Casimir bounds for Mn₄ as a triangle with a dangling site

All 4 sites are Mn³⁺ (s = 2). H = Σ J Sᵢ·Sⱼ over 4 bonds (model values, cm⁻¹):
J = 20 on 1–2, 1–3, 2–3
J = −8 on 3–4
Bound E₀, the lowest of its 625 energies, by splitting H into solvable pieces.

Bounds are rounded outwards (lower ones down, upper ones up). Gaps, the slack and its shares come from the printed numbers.

If H is a sum of pieces, E₀ is at least the sum of their lowest eigenvalues. S(A) sums the spins on the sites A, so S(A)² = Σ s(s+1) + 2Σ Sᵢ·Sⱼ. Two such spins of sizes a and b, coupled to c (written a ⊗ b → c), have S(A)·S(B) = [c(c+1) − a(a+1) − b(b+1)]/2. Images are under (1 2).

Minimizing each bond, E₀ ≥ −3×20×2×(2 + 1) − 8×2×2 = −392. That would need S₁·S(2,3) = −2×6 = −12, below its minimum −10.

A star is a site with some of its neighbours. A linear program shares the couplings among stars:
  10 S₁·S(2,3) ≥ −10×2×(4 + 1) = −100; likewise S₂·S(1,3)
  10 S₃·S(1,2) ≥ −10×2×(4 + 1) = −100
  −8 S₃·S₄ ≥ −8×2×2 = −32
Pairs in several pieces get their full J: 2×10 = 20 on 1–2, 1–3 (and pairs equivalent by symmetry). So E₀ ≥ −2×100 − 100 − 32 = −332. No weights do better: ⟨Sᵢ·Sⱼ⟩ = −5 on 1–2, 1–3, 2–3; 4 on 3–4 obeys all such inequalities at this energy. But it makes S(1,2,3)² = 18 + 2×(−3×5) = −12, below its minimum 0.

Adding triangles:
  10 S(1,2,3)² ≥ 0
  −8 S₃·S₄ ≥ −8×2×2 = −32
Subtract the squares' s(s+1) terms, 30×6 = 180. So E₀ ≥ −32 − 180 = −212.

Any state's mean energy bounds E₀ from above. A collinear state with 2 down frustrates 1–3 and gives −2×80 − 32 + 80 = −112. In a coupled state Sᵢ acts as gᵢS(A) (projection theorem), with g = 1 at first. Joining A to B adds the energy K times the product S(A)·S(B), where K = Σ J gᵢgⱼ over the bonds between them:
  Align S(3,4) to 4: g = 1/2, inner bonds −8×4 = −32.
  S₁ with S₂, 2 ⊗ 2 → 2: product (6 − 6 − 6)/2 = −3, K = 20, energy −60; g scales by 1/2 and 1/2.
  S(1,2) with S(3,4), 2 ⊗ 4 → 2: product (6 − 6 − 20)/2 = −10, K = 2×20×(1/2)×(1/2) = 10, energy −100.
So E₀ ≤ −32 − 60 − 100 = −192, with S = 2.

method | certified E₀ | relative gap to −199.86
4 bonds | ≥ −392.00 | 96.1%
+ 6 stars | ≥ −332.00 | 66%
+ 1 triangle | ≥ −212.00 | 6.1%
+ mixtures of S(A)², S(B)², S(A)·S(B) (<0.1 s) | ≥ −212.00 | 6.1%
SDP, ⟨O†O⟩ ≥ 0 for O linear in the spins (4 moments, <0.1 s) | ≥ −228.01 | 14%
SDP, O quadratic (17 moments, <0.1 s) | ≥ −200.69 | 0.42%
collinear | ≤ −112.00 | 44%
coupled | ≤ −192.00 | 3.9%
diagonalization (blocks ≤ 17, <0.1 s) | −199.87 to −199.86 | 0

Uncertified ⟨Sᵢ·Sⱼ⟩, averaged over images, in the ground state (coupled state in brackets): −3.00 (−3.00) on 1–2, −2.80 (−2.50) on 1–3, 3.46 (4.00) on 3–4. The last split's slack, −199.86 + 212 = 12.14, divides among its pieces by how far their means in that state (from unrounded correlations) exceed their minima:
piece | mean | minimum | share with images
10 S(1,2,3)² | 7.83 | 0 | 64%
−8 S₃·S₄ | −27.7 | −32 | 35%
Rounding makes the shares total 99%.

Diagonalization finds S = 2 for the ground state. It puts other total spins, led by 1 and 3, above −187.47, so at least 12.39 cm⁻¹ higher.